Rydberg blockade on a king's graph with vacancies (25 atoms), at detuning Δ = −1

25 atoms sit on a square grid of spacing 1 (dots are empty):
  1  2  3  4  5  .
  6  7  8  .  .  .
  9 10 11 12 13 14
 15 16 17 18  . 19
 20 21 22 23 24 25
A radius of 1.6 blockades 61 pairs. No such pair may be doubly excited. In units of half the Rabi frequency, H = −Σ σˣᵢ − Δk on the allowed configurations, where k counts excited atoms and Δ = −1. Bound the lowest energy E₀.

Bounds, including those on Hψ/ψ, ⟨k⟩ and the cliques' levels, are rounded outwards (lower ones down, upper ones up). Widths come from the printed bounds.

Keeping the blockade only inside the cliques {1}, {2,3,7,8}, {4,5}, {6,9,10}, {11,12,17,18}, {13,14}, {15,16,20,21}, {19,24,25}, {22,23} enlarges the space, which can only lower the energy. Each clique is then a superatom whose drive grows as √size, with lowest level −(−1 + √(1 + 4×4))/2 > −1.562, −(−1 + √(1 + 4×3))/2 > −1.303, −(−1 + √(1 + 4×2))/2 = −1 and −(−1 + √(1 + 4×1))/2 > −0.619, so E₀ ≥ −3×1.562 − 2×1.303 − 3×1 − 0.619 = −10.911.

Off-diagonal elements are ≤ 0, so E₀ ≥ min Hψ/ψ for any ψ > 0 (Barta). The N(k) configurations with k excitations leave at most F(k) atoms free to be excited. Take ψ = 0.44ᵏ. Then Hψ/ψ (last column) is lowest for an excited set that leaves the most free:
k | N | such a set | its free atoms | F | −k/0.44 + k − 0.44F ≥
0 | 1 | {} | {1…25} | 25 | −11
1 | 25 | {5} | {1,2,3,6…25} | 23 | −11.4
2 | 239 | {5,14} | {1,2,3,6…12,15,16,17,18,20…25} | 20 | −11.35
3 | 1137 | {5,14,25} | {1,2,3,6…12,15,16,17,18,20,21,22,23} | 18 | −11.74
4 | 2926 | {1,3,5,14} | {9,10,11,12,15,16,17,18,20…25} | 14 | −11.26
5 | 4153 | {1,3,5,14,25} | {9,10,11,12,15,16,17,18,20,21,22,23} | 12 | −11.65
6 | 3190 | {1,3,5,9,14,20} | {11,12,17,18,22,23,24,25} | 8 | −11.16
7 | 1272 | {1,3,5,9,14,20,25} | {11,12,17,18,22,23} | 6 | −11.55
8 | 239 | {1,3,5,9,11,13,20,22} | {24,25} | 2 | −11.07
9 | 16 | {1,3,5,9,11,13,20,22,24} | {} | 0 | −11.46
So this ψ gives E₀ ≥ −11.74. From above, ψ = 0.4ᵏ weights the rows by N×0.16ᵏ, mostly k = 0 (5.5%), k = 1 (22.0%), k = 2 (33.6%), k = 3 (25.6%), k = 4 (10.5%) and k = 5 (2.4%). The unrounded weights give ⟨k⟩ ≥ 2.221, so E₀ ≤ −(−1 + 2/0.4)⟨k⟩ ≤ −8.88.

Now let ψ be any function of k. Barta gives E₀ ≥ −11.46 if every ratio r(k) = ψ(k+1)/ψ(k) has F(k)r(k) ≤ 11.46 + k − k/r(k−1). Rounding each down:
  r(0) = 11.46/25 → 0.4584
  r(1) = (11.46 + 1 − 1/0.4584)/23 → 0.4468
  r(2) = (11.46 + 2 − 2/0.4468)/20 → 0.4491
  r(3) = (11.46 + 3 − 3/0.4491)/18 → 0.4322
  r(4) = (11.46 + 4 − 4/0.4322)/14 → 0.4432
  r(5) = (11.46 + 5 − 5/0.4432)/12 → 0.4315
  r(6) = (11.46 + 6 − 6/0.4315)/8 → 0.4443
  r(7) = (11.46 + 7 − 7/0.4443)/6 → 0.4508
  r(8) = (11.46 + 8 − 8/0.4508)/2 → 0.8568
and finally 11.46 + 9 − 9/0.8568 ≈ 10 ≥ 0. This is a tridiagonal eigenproblem with squared off-diagonals (k+1)F(k) = 25, 46, 60, 72, 70, 72, 56, 48, 18. Rayleigh's upper bound replaces F(k) by its mean (k+1)N(k+1)/N(k), giving 25, 2²×239/25 ≈ 38.2, 3²×1137/239 ≈ 42.8, 4²×2926/1137 ≈ 41.2, 5²×4153/2926 ≈ 35.5, 6²×3190/4153 ≈ 27.7, 7²×1272/3190 ≈ 19.5, 8²×239/1272 ≈ 12.0, 9²×16/239 ≈ 5.42.

Barta's and Rayleigh's bounds, each optimized separately, with parameters counted after symmetry and widths relative to the 9.0917 that driving provably gains:
  ψ(k), from the two tridiagonal eigenvalues (9 parameters): [−11.4580, −8.9067], 28%
  a factor per excited atom (25 parameters, 0.1 s): [−10.3680, −9.0764], 14%
  × a function of k (33 parameters, 0.5 s): [−9.8614, −9.0795], 8.6%
  × a factor per free atom (53 parameters, 2 s): [−9.1884, −9.0911], 1.1%
  eigenvector (all 13,198 configurations): [−9.0918, −9.0917]

Eigenvectors also give E₀ ≥ −8.5506 at Δ = −1.25 and −9.69 at −0.75. By concavity in Δ, the ground state's ⟨k⟩ lies between 4(9.0917 − 8.5506) = 2.1644 and 4(9.69 − 9.0917) = 2.3932.